Three polarized electrons on a sphere around a monopole

Three polarized electrons move on a continuous sphere of radius R = 5 bohr, pierced evenly by nine flux quanta (all Landau levels, no Zeeman term). In units of R and ħ²/mR², and with kinetic momenta π, H = Σ½πᵢ² + ΣV over three pairs, with V = 5/r along the chord r. E is the lowest level with L = 11/2.

Bounds are rounded outwards (lower ones down, upper ones up). Gaps come from the printed numbers.

Shells l = 9/2, 11/2, 13/2, 15/2, … have energies 2.25, 7.75, 14.25, 21.75, … This symmetry first occurs in the configuration (9/2)³, and has 1, 5, 5, 4, 2, 10, 4, … multiplets at kinetic energies 6.75, 12.25, 17.75, 18.75, 23.25, 24.25, 26.25, … So r ≤ 2 gives E ≥ 6.75 + 3 × 2.5 = 14.25.

In Legendre polynomials 1/r = ΣPₖ and r = 4/3 − (4/5)P₁ − (4/21)P₂ − (4/45)P₃ − (4/77)P₄ − … By exchange symmetry and angular momentum J, that state and the first of some other symmetries have these numbers of pairs.
pair | J | ⟨1/r⟩ = ⟨P₀⟩ + ⟨P₁⟩ + … | ⟨r⟩ | L = 11/2 | L = 13/2 | L = 7/2 | L = 15/2
(9/2)², antisymmetric | 2 | 1 − 87/121 + 43/121 − 161/1573 + 3/1573 + … = 1932/3553 | 1.8495 | 17/33 | 10/11 | 52/33 | 0
(9/2)², antisymmetric | 4 | 1 − 59/121 + 1/121 + 2429/20449 − 1051/20449 + … ≈ 0.59232 | 1.7138 | 170/143 | 27/143 | 60/143 | 57/143
(9/2)², antisymmetric | 6 | 1 − 15/121 − 32/121 + 1120/20449 + 984/20449 + … ≈ 0.70436 | 1.4758 | 56/165 | 17/22 | 1/165 | 21/11
(9/2)², antisymmetric | 8 | 1 + 45/121 − 12/121 − 2940/20449 − 1116/20449 + … ≈ 1.0634 | 1.0707 | 684/715 | 323/286 | 714/715 | 9/13
For L = 11/2, first order is 6.75 + 5 × (0.2801 + 0.7042 + 0.2391 + 1.0173), so E ≤ 17.954. Bazley's V ≥ Π(ΠV⁻¹Π)⁻¹Π, with Π projecting on this configuration, puts 1/⟨r⟩ for ⟨1/r⟩, giving 6.75 + 5 × (0.2785 + 0.6937 + 0.2300 + 0.8935) ≈ 17.229, but the untouched levels start at 12.25, so only that much is proved.

Projecting V + c on all products under a kinetic cut leaves the others above cut − 3c. For example 1/(V + 12.9) ≈ 0.0581 − 0.0114P₁ − 0.00769P₂ − 0.00558P₃ − … Against Rayleigh–Ritz there, relative to the Coulomb shift 10.7:
cut | multiplets | c | lower | upper | gap | time
17.75 | 6 | 0 | 17.398 | 17.540 | 1.3% | 30 ms
24.25 | 17 | 2.2 | 17.457 | 17.490 | 0.31% | 60 ms
30.75 | 36 | 4.4 | 17.466 | 17.481 | 0.14% | 0.17 s
40.25 | 74 | 7.5 | 17.4713 | 17.4769 | 0.052% | 0.32 s
56.25 | 161 | 12.9 | 17.4732 | 17.4758 | 0.024% | 3.7 s
At the last cut c = 0 would give 17.4711. Altogether 17.4732 ≤ E ≤ 17.4758. In the trial state's main configurations, the projected (and trial) state has weight 0.941 (0.940) in (9/2)³, 0.055 (0.056) in (9/2)²(11/2) and 0.003 (0.003) in (9/2)(11/2)², and its pairs average P₁ ≈ −0.266 (−0.266), P₂ ≈ −0.040 (−0.040) and P₃ ≈ −0.0004 (−0.0005).

The same method encloses those other symmetries' lowest levels.
symmetry | first in | first order | lowest level | against E
L = 13/2 | (9/2)³ | 6.75 + 5 × (0.4943 + 0.1118 + 0.5443 + 1.2010) ≈ 18.507 | [17.9741, 17.9798] | 0.4983 to 0.5066 above
L = 7/2 | (9/2)³ | 6.75 + 5 × (0.8568 + 0.2485 + 0.0043 + 1.0619) ≈ 17.608 | [17.1495, 17.1547] | 0.3185 to 0.3263 below
L = 15/2 | (9/2)³ | 6.75 + 5 × (0.2361 + 1.3447 + 0.7362) ≈ 18.335 | [17.8239, 17.8263] | 0.3481 to 0.3531 above